Two-sided bounds on the ionization energies of BCl

BCl has a bond of 1.72 Å, with z pointing from B to Cl. Ĥ is the Coulomb Hamiltonian of 10 electrons (12 more are frozen) in 8 orbitals: 5σ² 6σ² 2π⁴ 7σ² of Hartree–Fock (RHF) in cc-pVTZ, and the 3 virtual combinations closest to the STO-3G space. Its rounded integrals define a finite-basis problem, not the continuum one. Energies are in eV, with totals counted from E(RHF) = −484.156 Eh. The Fock levels are 5σ −31.53 (86% on Cl), 6σ −18.18 (70% on Cl), 2π −14.24 (93% on Cl), 7σ −10.35 (89% on B), 3π 4.65 (93% on B) and 8σ 12.39 (67% on B). Percentages are uncertified weights of orbitals on atoms and, below, of vectors in excitations i → a of the RHF determinant (only the largest are listed).

ψ is the lowest of 328 ¹A₁ states (in C₂v). Bound the vertical ionization energies I₁ ≤ I₂ ≤ …, counted within each symmetry, to ²A₁ and ²B₂ states of BCl⁺ in the same orbitals, with trial spaces of up to n + 1 holes and n particles (1h, 2h1p, …) and sharp floors under higher levels. Bounds are rounded outwards. Widths are taken from the printed bounds; other table entries, intermediate steps and diagnostics use unrounded values.

As exceptions, the intervals for I + ε and comparisons between bounds come from the printed numbers. In the tables, the Ritz value θ₁ is an upper bound, and so is rounded up.

A converged Temple bound fixes ψ's energy at −1.3630. Counted from there, Ritz values θ_j are upper bounds on I_j. Let W be the Gram matrix of their residuals, with W₁₁ = σ₁². Let β_m be level m + 1, rounded down after an untimed diagonalization and proved by a Cholesky factorization, so that I_(m+1) ≥ β_m. If θ_m < β_m, the eigenvalues of the m×m matrix θ_j δ_jk − W_jk/√((β_m − θ_j)(β_m − θ_k)) are lower bounds on I₁ to I_m (Lehmann; Temple for m = 1).

²A₁ has 616 states, beginning with 89% 7σ hole, 93% 2π 7σ → 3π, 47% 2π 7σ → 3π and 44% 6σ hole, and β₁ = 16.17, β₂ = 16.49 and β₃ = 18.45. The bare 7σ hole has θ = 10.351 + 1.363, and 40% of its variance is from 2h1p terms; its largest part is 16% 6σ 2π 7σ → 3π 8σ. At 4h3p, θ₁ = 9.812, θ₂ = 16.194, W₁₁ = 1.061, W₂₂ = 1.534 and |W₁₂| = 0. Temple gives I₁ ≥ 9.812 − 1.061/(16.17 − 9.812) ≈ 9.64. For m = 2 the diagonal is 9.812 − 1.061/6.678 = 9.65 and 16.194 − 1.534/0.296 = 11.01, so I₁ ≥ 9.65 and I₂ ≥ 11.00.
space | size | ms | θ₁ | σ₁ | I₁ ≥ (m = 1) | I₁ ≥ (m = 2) | I₁ ≥ (m = 3) | I₂ without β₁
1h | 3 | 2 | 11.72 | 6.72 | 1.58 | – | – | ≤ 19.55
2h1p | 26 | 2 | 10.73 | 5.99 | 4.14 | – | −20.84 | [−8.96, 17.11]
3h2p | 129 | 4 | 9.83 | 1.37 | 9.53 | −76.12 | 9.59 | [11.69, 16.39]
4h3p | 334 | 12 | 9.82 | 1.03 | 9.64 | 9.65 | 9.68 | [15.51, 16.20]
5h4p | 528 | 34 | 9.7989 | 0.278 | 9.7867 | 9.7872 | 9.7898 | [16.159, 16.173]
6h5p | 602 | 51 | 9.7982 | 0.0184 | 9.7980 | 9.7980 | 9.7981 | [16.1721, 16.1723]
At 5h4p, m = 3 is 1.3 times as tight as Temple. At 3h2p, m = 2 is 290 times looser than Temple.

²B₂ has 588 states, beginning with 85% 2π hole, 86% 7σ² → 3π, 74% 6σ 7σ → 3π and 76% 2π 7σ² → 3π², and β₁ = 15.00, β₂ = 20.95 and β₃ = 22.23. The bare 2π hole has θ = 14.237 + 1.363, and 31% of its variance is from 2h1p terms; its largest part is 12% 2π 7σ² → 3π². At 3h2p, Temple gives I₁ ≥ 13.708 − 2.480²/(15.00 − 13.708) ≈ 8.94.
space | size | ms | θ₁ | σ₁ | I₁ ≥ (m = 1) | I₁ ≥ (m = 2) | I₁ ≥ (m = 3)
1h | 1 | 1 | 15.60 | 7.05 | – | – | –
2h1p | 20 | 2 | 14.83 | 5.17 | −135 | 10.09 | –
3h2p | 117 | 3 | 13.71 | 2.48 | 8.94 | 11.98 | −2.11
4h3p | 320 | 11 | 13.61 | 0.973 | 12.92 | 13.47 | 13.49
5h4p | 506 | 29 | 13.594 | 0.373 | 13.494 | 13.573 | 13.576
6h5p | 578 | 41 | 13.5914 | 0.0416 | 13.5901 | 13.5911 | 13.5911
At 2h1p, m = 2 is 32 times as tight as Temple. At 3h2p, m = 3 is 3.3 times looser than Temple.

The best bounds, including those from β, compare with Koopmans' theorem (ε is the Fock level, as rounded) as follows, for the distinct tabulated levels enclosed to within 2 eV:
state | largest part | I | width/I | Koopmans' −ε | I + ε
1 ²A₁ | 89% 7σ hole | [9.7981, 9.7982] | 0.0010% | 10.35 | [−0.5519, −0.5518]
1 ²B₂ | 85% 2π hole | [13.5911, 13.5914] | 0.0022% | 14.24 | [−0.6489, −0.6486]
2 ²A₁ | 93% 2π 7σ → 3π | [16.1721, 16.1723] | 0.0012% | – | –